Free energy of a spin-3/2 Heisenberg cluster of five sites

Quantum spins a, b, c, d, e of size 3/2 have H = ΣJ S·S′ = a·c + a·d + a·e + b·c + b·d + b·e. With ħ and Boltzmann's constant 1, bound F = −T ln Z at T = 4.

Bounds are rounded outwards (lower ones down, upper ones up), and the gaps between them come from the printed numbers.

There are 4⁵ = 1024 states. With X = S(S + 1) = 15/4, the means mₙ of Hⁿ over them are m₁ = 0, m₂ = ΣJ²XX′/3 = (6×(15/4)²)/3 = 225/8 and, with no triangles, m₃ = −ΣJ³XX′/6 = −(6×(15/4)²)/6 = −225/16. Exact integer traces give the next ones as 83385/32, −269775/64, 47298645/128, −306302535/256.

Adding angular momenta, a·(c + d + e) ≥ −33/4 and b·(c + d + e) ≥ −33/4, so H ≥ −33/2. Parallel spins give the ceiling 27/2.

Z/1024 is the mean over the spectrum of φ(x) = exp(−(1/4)x), whose derivatives alternate in sign. A Gauss, Radau or Lobatto rule replaces the spectrum by a few weighted nodes with the same first K moments. It fixes none, one or both of those two ends as nodes, and the others are the roots of an orthogonal polynomial. By Hermite's remainder it overestimates Z if it has a node at −33/2, and otherwise underestimates it.
K = 2: Radau gives (25/267) φ(−33/2) + (242/267) φ(75/44) ≈ 5.793 + 0.592, so F ≥ −35.142.
   Radau gives (162/187) φ(−25/12) + (25/187) φ(27/2) ≈ 1.458 + 0.005, so F ≤ −29.247.
K = 3: Lobatto gives 0.04802 φ(−33/2) + 0.8700 φ(−125/346) + 0.08197 φ(27/2) ≈ 2.971 + 0.952 + 0.003, so F ≥ −33.197.
   Gauss, from the roots of 8x² + 4x − 225, gives 0.47646 φ((−1 − √451)/4) + 0.5235 φ((−1 + √451)/4) ≈ 1.9125 + 0.1478, so F ≤ −30.617.
K = 4: Radau, from the roots of 3145x² − 12568x − 64350, gives 0.02412 φ(−33/2) + 0.644854 φ(−2.94695) + 0.3310 φ(6.943) ≈ 1.4923 + 1.3472 + 0.0583, so F ≥ −31.982.
   Radau, from the roots of 715x² + 4214x − 12075, gives 0.26030 φ(−8.0037) + 0.69382 φ(2.1100) + 0.045879 φ(27/2) ≈ 1.925 + 0.409 + 0.002, so F ≤ −31.119.
K = 5: Lobatto, from the roots of 904422x² + 1327994x − 16719935, gives 0.01494 φ(−33/2) + 0.4196 φ(−5.096) + 0.5316 φ(3.628) + 0.03382 φ(27/2) ≈ 0.924 + 1.500 + 0.215 + 0.001, so F ≥ −31.610.
   Gauss, from the roots of x³ + 1.3923x² − 91.954x − 25.095, gives 0.134566 φ(−10.1816) + 0.6934 φ(−0.2720) + 0.1720 φ(9.061) ≈ 1.7155 + 0.7422 + 0.0179, so F ≤ −31.351.
K = 6: Radau, from the roots of x³ − 4.80054x² − 67.2063x + 101.616, gives 0.010343 φ(−33/2) + 0.260699 φ(−6.95774) + 0.62201 φ(1.4115) + 0.1069 φ(10.35) ≈ 0.6399 + 1.4845 + 0.4371 + 0.0080, so F ≥ −31.501.
   Radau, from the roots of x³ + 9.03923x² − 46.8849x − 154.238, gives 0.0725007 φ(−11.8913) + 0.55058 φ(−2.4475) + 0.3510 φ(5.300) + 0.02588 φ(27/2) ≈ 1.4172 + 1.0152 + 0.0933 + 0.0009, so F ≤ −31.433.

Twenty traces took 0.4 s. Gaps are relative to −T ln 1024 − F, which is 3.74 at the last row's midpoint, and K = 11 is skipped.
K | F ≥ | F ≤ | gap
6 | −31.501 | −31.433 | 1.8%
7 | −31.472 | −31.455 | 0.45%
8 | −31.4660 | −31.4627 | 0.088%
9 | −31.46455 | −31.46397 | 0.016%
10 | −31.464382 | −31.464291 | 0.0024%
12 | −31.4643390 | −31.4643372 | 4.8×10⁻⁵%
For the lower bound at K = 6, the bond-by-bond floor −45/2 gives −31.584.

The susceptibility has χT = tr M²e^(−H/T)/Z, with M = ΣSᶻ. The same rules bound that trace, on the spectrum weighted by M², and it is divided by the opposite bound on Z. The mean of M² over all states is ΣX/3 = 25/4, that of M²H is (2/9)ΣJXX′ = 75/4, and higher powers of H give 7575/32, 103305/64, 3030075/128, 52076235/256. With K = 12:
T | F ≥ | F ≤ | χT ≥ | χT ≤
16 | −111.794 | −111.793 | 5.191 | 5.192
8 | −57.263 | −57.262 | 4.333 | 4.334
4 | −31.465 | −31.464 | 3.087 | 3.088
2 | −21.141 | −21.139 | 1.916 | 1.920
1 | −18.10 | −18.04 | 1.28 | 1.53